Sturmian bounds for H₈⁷⁺ as a piece of the simple cubic lattice

Nuclei 1–8, each of charge 1, are fixed at (0,1,0), (0,1,1), (1,0,0), (1,0,1), (1,1,1), (1,1,2), (1,2,1) and (2,1,1), in units of 2. An electron in ℝ³, at distances r₁, …, r₈ from them, has H = −½Δ − 1/r₁ − … − 1/r₈ in atomic units. We enclose its ground energy E.

Bounds are rounded outwards (lower ones down, upper ones up), and the ratios Mv/v up for E's lower bound and down for its upper one. Gaps and percentages of −E come from the printed bounds.

The point group Cs makes the sites within {1,3}, {2,4} and {7,8} equivalent. The table gives the distances Rᵢⱼ, the potential of the other charges Zⱼ, and ⟨H⟩ (rounded up) in each nucleus's own 1s orbital. Distances, overlaps and matrices are shown rounded, but used unrounded.
site | to 1 | to 2 | to 3 | to 4 | to 5 | to 6 | to 7 | to 8 | Σ Zⱼ/Rᵢⱼ | 1s energy
1 | 0 | 2 | 2.83 | 3.46 | 2.83 | 4.47 | 3.46 | 4.47 | 2.23 | −2.69
2 | 2 | 0 | 3.46 | 2.83 | 2 | 2.83 | 2.83 | 4 | 2.60 | −3.02
5 | 2.83 | 2 | 2.83 | 2 | 0 | 2 | 2 | 2 | 3.21 | −3.56
6 | 4.47 | 2.83 | 4.47 | 2.83 | 2 | 0 | 2.83 | 2.83 | 2.36 | −2.81
7 | 3.46 | 2.83 | 4.47 | 4 | 2 | 2.83 | 0 | 2.83 | 2.32 | −2.77
Site 5 gives E ≤ −3.56, and merging all 8 units of charge gives E ≥ −32.

In the inner product of −½Δ + k²/2, k/rᵢ = Σₙ Pᵢₙ/n, where Pᵢₙ projects on the n² Sturmians of shell n about site i (hydrogen orbitals, all with exponent k). So H ≥ −k²/2 exactly when K = Σ ZᵢPᵢₙ/n is at most k (Birman–Schwinger). Past shell N, replacing 1/n by 1/(N+1) raises K and gives a lower bound on E, while replacing it by 0 gives an upper bound. As Σₙ Pᵢₙ = 1, either leaves a finite matrix.

For N = 1, K ≤ 4 + ½Σ ZᵢPᵢ₁, and that sum's nonzero eigenvalues are those of Mᵢⱼ = S(Rᵢⱼ)Zⱼ, with the overlap S(R) = (1+kR)e^(−kR). For a positive v, the top one lies between the least and greatest (Mv)ᵢ/vᵢ (Collatz–Wielandt). At k = 4.6, S(2) = 0.0010 and the rest are under 0.0005. With v = 1 the greatest ratio is 1.006. So K ≤ 4 + 1.006/2 ≤ 4.6, and E ≥ −10.58.
For the upper bound, K ≥ Σ ZᵢPᵢ₁. At k = 1.55, S(2) = 0.185, S(2.83) = 0.067, S(3.46) = 0.030, S(4) = 0.015 and S(4.47) = 0.0077. Here are M, with its columns summed over equivalent sites, and a v:
M | 1,3 | 2,4 | 5 | 6 | 7,8 | v | Mv/v
1 | 1.067 | 0.214 | 0.067 | 0.008 | 0.037 | 2 | 1.568
2 | 0.214 | 1.067 | 0.185 | 0.067 | 0.082 | 3 | 1.555
5 | 0.134 | 0.369 | 1 | 0.185 | 0.369 | 4 | 1.621
6 | 0.015 | 0.134 | 0.185 | 1 | 0.134 | 2 | 1.720
7 | 0.037 | 0.082 | 0.185 | 0.067 | 1.067 | 2 | 1.663
So K reaches 1.555 ≥ 1.55, and E ≤ −1.20125.

More shells, with k tuned, give these bounds in interval arithmetic. Only functions invariant under Cs are needed, as the ground state is positive.
N | functions | tail 8/(N+1) | lower | upper | gap/(−E) | time
1 | 5 | 4 | −10.2 | −1.2 | 245% | 20 ms
2 | 23 | 8/3 | −5.63 | −1.92 | 101% | 30 ms
3 | 62 | 2 | −4.16 | −2.62 | 42% | 30 ms
4 | 130 | 8/5 | −3.81 | −3.18 | 17% | 40 ms
6 | 385 | 8/7 | −3.708 | −3.641 | 1.8% | 0.1 s
8 | 852 | 8/9 | −3.696 | −3.673 | 0.63% | 0.5 s
10 | 1595 | 8/11 | −3.692 | −3.679 | 0.35% | 2.5 s
From N = 6 to 10 the gap falls like N^−3.2. The upper bound passes site 5's −3.56 by N = 6. An uncertified Ritz calculation in 380 Gaussians gives −3.687.

A cut only misprices the weight beyond it. Here, uncertified, are the N = 10 trial state's weights ⟨Pᵢₙ⟩ in percent, the Gaussians' ⟨1/rᵢ⟩ = −∂E/∂Zᵢ, and the same derivative of the N = 2 lower bound.
site | n=1 | 2 | 3 | 4 | 5 | 6 | 7 | n>7 | ⟨1/rᵢ⟩ | at N=2
1 | 0.7 | 3.3 | 11.9 | 25.7 | 31.1 | 19.0 | 5.1 | 3.2 | 0.371 | 1.13
2 | 5.6 | 15.1 | 29.3 | 31.8 | 14.4 | 1.9 | 0.5 | 1.4 | 0.550 | 1.35
5 | 43.2 | 37.7 | 14.7 | 3.0 | 1.0 | 0.1 | 0.1 | 0.2 | 1.10 | 2.07
6 | 2.9 | 10.9 | 27.9 | 36.0 | 17.9 | 2.2 | 0.6 | 1.6 | 0.495 | 1.27
7 | 2.2 | 8.9 | 24.5 | 35.1 | 21.6 | 4.8 | 0.9 | 2.0 | 0.466 | 1.25
So ⟨−½Δ⟩ ≈ −3.687 + 2×0.371 + 2×0.550 + 1.10 + 0.495 + 2×0.466 ≈ 0.68. Cutting only some sites from 8 shells to 2 drops the lower bound from −3.696 to −4.153 for {1,3} (12% of −E), −4.001 for {7,8} (8.3%), −3.921 for {2,4} (6.1%), −3.816 for {6} (3.3%) and −3.707 for {5} (0.30%).

Multiplying every length by t, at N = 8, with the nuclear repulsion U ≥ 9.938/t:
t | E | gap/(−E) | E + U at least
0.25 | [−10.6288, −10.6209] | 0.074% | 29.1
0.5 | [−6.416, −6.404] | 0.19% | 13.4
0.75 | [−4.662, −4.645] | 0.37% | 8.58
1 | [−3.696, −3.673] | 0.63% | 6.24
1.25 | [−3.086, −3.054] | 1.0% | 4.86
1.5 | [−2.669, −2.624] | 1.7% | 3.95
2 | [−2.150, −2.054] | 4.7% | 2.81
E rises with t (Lieb–Simon), so each row's lower bound holds out to the next, starting from −32 at t = 0. That keeps E + U above hydrogen's −0.5 for all t ≤ 2.